A ferromagnet with one antiferromagnetic bond on a graph of eight sites and twelve bonds

For spins ½, Dᵢⱼ = 1/4 − Sᵢ·Sⱼ projects a pair on its singlet. Up to which K is the polarized state, of energy 0, a ground state?
  (a) H = 3D₁₂ + 3D₁₃ + 3D₂₄ + D₂₅ + D₃₅ + D₃₆ + 3D₃₇ + 3D₄₈ + D₅₈ + D₆₈ + 3D₇₈ − K·D₂₆
  (b) H = 2D₁₂ + 2D₂₄ + D₂₅ + D₂₆ + D₃₅ + D₃₆ + 2D₃₇ + 2D₄₈ + D₅₈ + D₆₈ + 2D₇₈ − K·D₁₃

Bounds are rounded outwards (lower ones down, upper ones up).

(a) By the octopus inequality of Caputo, Liggett and Richthammer, a star of positive couplings obeys Σᵢ JᵢDₖᵢ ≥ Σ JᵢJⱼDᵢⱼ/ΣJ, summed over the pairs of its ends, just as a star of conductances equals a mesh. Remove sites 1, 4, 7, 5, 3 and 8 in turn:
  3D₁₂ + 3D₁₃ ≥ (3/2)D₂₃
  3D₂₄ + 3D₄₈ ≥ (3/2)D₂₈
  3D₃₇ + 3D₇₈ ≥ (3/2)D₃₈
  D₂₅ + D₃₅ + D₅₈ ≥ (1/3)D₂₃ + (1/3)D₂₈ + (1/3)D₃₈, making (11/6)D₂₃, (11/6)D₂₈ and (11/6)D₃₈
  (11/6)D₂₃ + D₃₆ + (11/6)D₃₈ ≥ (11/28)D₂₆ + (121/168)D₂₈ + (11/28)D₆₈, making (143/56)D₂₈ and (39/28)D₆₈
  (143/56)D₂₈ + (39/28)D₆₈ ≥ (429/476)D₂₆, making (22/17)D₂₆
So H ≥ (22/17 − K)D₂₆, whatever the number of flipped spins.

One flipped spin with amplitudes cᵢ has 2⟨ψ|Dᵢⱼ|ψ⟩ = (cᵢ − cⱼ)². Take the network's voltages, in reverse order: c₂ = 17, c₆ = 0,
  c₈ = (6c₆ + 11c₂)/17 = 11
  c₃ = (6c₆ + 11c₂ + 11c₈)/28 = 11
  c₅ = (c₂ + c₃ + c₈)/3 = 13
  c₇ = (c₃ + c₈)/2 = 11
  c₄ = (c₂ + c₈)/2 = 14
  c₁ = (c₂ + c₃)/2 = 14
Then 2⟨ψ|H|ψ⟩ = 3·3² + 3·3² + 3·3² + 4² + 2² + 11² + 3·3² + 2² + 11² − 17²K = 374 − 289K. The threshold is exactly K = 22/17 ≈ 1.2941.

Subtracting the mean of c leaves this unchanged, and makes the squared norm 1213 − 91²/8 = 1423/8. At K = 2, then, the ground-state energy is at least 22/17 − 2 = −12/17 ≥ −0.7059 and at most (374 − 578)/(2·(1423/8)) = −816/1423 ≤ −0.5734. Numerically (uncertified) it is −0.588.

(b) Remove sites 4, 7, 5, 6, 8 and 2 in turn:
  2D₂₄ + 2D₄₈ ≥ D₂₈
  2D₃₇ + 2D₇₈ ≥ D₃₈
  D₂₅ + D₃₅ + D₅₈ ≥ (1/3)D₂₃ + (1/3)D₂₈ + (1/3)D₃₈, making (4/3)D₂₈ and (4/3)D₃₈
  D₂₆ + D₃₆ + D₆₈ ≥ (1/3)D₂₃ + (1/3)D₂₈ + (1/3)D₃₈, making (2/3)D₂₃, (5/3)D₂₈ and (5/3)D₃₈
  (5/3)D₂₈ + (5/3)D₃₈ ≥ (5/6)D₂₃, making (3/2)D₂₃
  2D₁₂ + (3/2)D₂₃ ≥ (6/7)D₁₃
So H ≥ (6/7 − K)D₁₃.

The voltages are c₁ = 7, c₃ = 0,
  c₂ = (4c₁ + 3c₃)/7 = 4
  c₈ = (c₂ + c₃)/2 = 2
  c₆ = (c₂ + c₃ + c₈)/3 = 2
  c₅ = (c₂ + c₃ + c₈)/3 = 2
  c₇ = (c₃ + c₈)/2 = 1
  c₄ = (c₂ + c₈)/2 = 3
Then 2⟨ψ|H|ψ⟩ = 2·3² + 2·1² + 2² + 2² + 2² + 2² + 2·1² + 2·1² + 2·1² − 7²K = 42 − 49K. The threshold is exactly K = 6/7 ≈ 0.8571.

The squared norm becomes 87 − 21²/8 = 255/8. At K = 1, then, the ground-state energy is at least 6/7 − 1 = −1/7 ≥ −0.1429 and at most (42 − 49)/(2·(255/8)) = −28/255 ≤ −0.1098. Numerically it is −0.111.